Is there a complete gap above band 1 of a hexagonal lattice with space group P6/mmm?

An atom in the infinite continuum has H = −∇² + V with

V = 2 [cos x + cos y + cos(x − y)] cos z.

The coordinates are the phases bᵢ·r of the cell's reciprocal basis, so ∇² = ∂x² + ∂x∂y + ∂y² + 1.5∂z², with energies in units of ħ²b₁²/2m. Reciprocal vectors G = (h, j, l) have integer entries, and |G|² = h² + hj + j² + 1.5l². Bound Δ = min E₂(k) − max E₁(k), over the whole Brillouin zone of the primitive cell.

Bounds are rounded outwards (lower ones down, upper ones up), and squared distances are rounded up. Percentages and bounds on Δ come from the printed numbers, unless marked “before rounding” or “by slope”.

Term by term, V ≥ v = −(2×3) = −6.

Symmetry and time reversal leave 1/24 of the zone, a polyhedron with corners Γ = (0, 0, 0), M = (1/2, 0, 0), K = (1/3, 1/3, 0), A = (0, 0, 1/2), L = (1/2, 0, 1/2) and H = (1/3, 1/3, 1/2), where |k|² ≤ 17/24. Plane waves up to a cutoff give upper bounds. On the rest H(k) ≥ d(G) = (|G| − |k|max)² − 6. If every d exceeds −0.2, subtracting Σ V|G⟩⟨G|V/(d + 0.2) over them (Schur) gives a lower matrix, whose levels below −0.2 are lower bounds at every k. Where a coarse search puts the edges, the two matrices give:

G² up to | waves | least d | E₁ at H | E₂ at Γ
3 | 27 | (√4 − 0.842)² − 6 ≈ −4.7 | ≤ −1.16, no lower bound | ≤ −0.33, no lower bound
6 | 59 | (√7 − 0.842)² − 6 ≈ −2.7 | ≤ −1.52, no lower bound | ≤ −0.47, no lower bound
10.5 | 149 | (√12 − 0.842)² − 6 ≈ 0.9 | [−2.11, −1.87] | [−0.544, −0.524]
16.5 | 271 | (√17.5 − 0.842)² − 6 ≈ 5.2 | [−1.925, −1.909] | [−0.52722, −0.52704]
22.5 | 451 | (√24 − 0.842)² − 6 ≈ 10.5 | [−1.9167, −1.9150] | [−0.52713, −0.52709]

With 451 waves, the symmetry points and corners show that Δ ≤ −0.52 + 1.92 = 1.4:

k | levels for V = 0 | E₁ | E₂
Γ | 0, 1 (×6) | [−1.93, −1.92] | [−0.53, −0.52]
M | 1/4 (×2) | [−1.92, −1.91] | [−0.48, −0.47]
K | 1/3 (×3) | [−1.92, −1.91] | [−0.41, −0.40]
A | 3/8 (×2) | [−1.92, −1.91] | [−0.51, −0.50]
L | 5/8 (×4) | [−1.92, −1.91] | [−0.39, −0.38]
H | 17/24 (×6) | [−1.92, −1.91] | [−0.33, −0.32]

In between, use that H(k) − |k|² is affine in k. Cut the domain into eight cells and freeze the lowest state of each centre. Its energy is at least E₁ and convex in k, so the corners prove E₁ ≤ −1.75:

corners (worst 6 cells) | top Ritz value there
(1/6, 1/6, 1/4), M, K, H | −1.87, −1.83, −1.85, −1.75
(1/6, 1/6, 1/4), M, L, H | −1.87, −1.75, −1.84, −1.82
(1/4, 0, 1/4), M, L, (1/6, 1/6, 1/4) | −1.90, −1.80, −1.80, −1.89
(1/6, 1/6, 1/4), A, L, H | −1.85, −1.80, −1.86, −1.84
Γ, A, (1/4, 0, 1/4), (1/6, 1/6, 1/4) | −1.81, −1.80, −1.90, −1.89
Γ, M, K, (1/6, 1/6, 1/4) | −1.80, −1.86, −1.84, −1.86

For E₂, cut the domain afresh, and in each cell add to the lower matrix a large multiple of the projector on the centre's lowest state. That has rank one, so the least eigenvalue μ is still at most E₂. For any point c, μ − |k − c|² is concave in k, so its least value at the corners bounds the whole cell. With rounded entries this gives E₂ ≥ −0.62:

corners (worst 6 cells) | μ there | c | squared distance to c | least difference
Γ, A, (1/4, 0, 1/4), (1/6, 1/6, 1/4) | −0.53, −0.51, −0.49, −0.49 | (0, 0, 0.24) | 0.09, 0.11, 0.07, 0.09 | −0.62
Γ, M, (1/4, 0, 1/4), (1/6, 1/6, 1/4) | −0.53, −0.50, −0.49, −0.48 | (0.21, 0.01, 0.02) | 0.05, 0.09, 0.09, 0.10 | −0.59
Γ, M, K, (1/6, 1/6, 1/4) | −0.53, −0.49, −0.43, −0.48 | (0.19, 0.05, 0.01) | 0.05, 0.09, 0.15, 0.10 | −0.58
(1/4, 0, 1/4), A, L, (1/6, 1/6, 1/4) | −0.49, −0.51, −0.39, −0.48 | (0.11, 0.04, 0.4) | 0.05, 0.04, 0.16, 0.07 | −0.55
(1/4, 0, 1/4), M, L, (1/6, 1/6, 1/4) | −0.49, −0.49, −0.39, −0.48 | (0.44, 0.03, 0.18) | 0.06, 0.06, 0.16, 0.07 | −0.55
(1/6, 1/6, 1/4), A, L, H | −0.49, −0.51, −0.39, −0.33 | (0.1, 0.07, 0.4) | 0.06, 0.04, 0.16, 0.21 | −0.55

Conversely, E₁ ≥ −1.9167 at H and E₂ ≤ −0.52709 at Γ, so Δ ≤ 1.38961. The slack is the distance to that, as a share of its size. Now bisect the worst cell repeatedly, each half keeping its parent's bound if that is better. Here the corner values and distances aren't rounded. For comparison, the last column uses only that √(E + 6) has slope at most 1 in k, with at least as many cells.

cells | max E₁ ≤ | min E₂ ≥ | Δ ≥ | slack | time | Δ ≥, by slope
3 + 3 | −1.64 | −0.64 | 1.00 | 28% | 0.5 s | −3.17
8 + 8 | −1.75 | −0.62 | 1.13 | 19% | 1.7 s | −2.05
40 + 40 | −1.859 | −0.533 | 1.326 | 4.6% | 8.0 s | −0.64
200 + 200 | −1.901 | −0.528 | 1.373 | 1.2% | 43 s | 0.33
800 + 200 | −1.9106 | −0.5272 | 1.3834 | 0.45% | 65 s | 0.73

So 1.3834 ≤ Δ ≤ 1.38961, and the gap is complete. Before rounding, the cutoff's uncertainty in the two levels behind the upper bound makes up 26% of this interval. Discarding the cells whose bounds rule them out puts the minimum within 0.083 of Γ, up to symmetry.

The same proof at other depths gives:

V scaled by | max E₁ | min E₂ | Δ
0.25 | [0.33, 0.34] | [0.19, 0.20] | [−0.15, −0.13]
0.5 | [−0.27, −0.26] | [0.05, 0.06] | [0.31, 0.33]
0.75 | [−1.04, −1.02] | [−0.21, −0.20] | [0.81, 0.84]
1 | [−1.9167, −1.9106] | [−0.5272, −0.52709] | [1.3834, 1.38961]

The gap opens between 0.25 and 0.5 times this depth.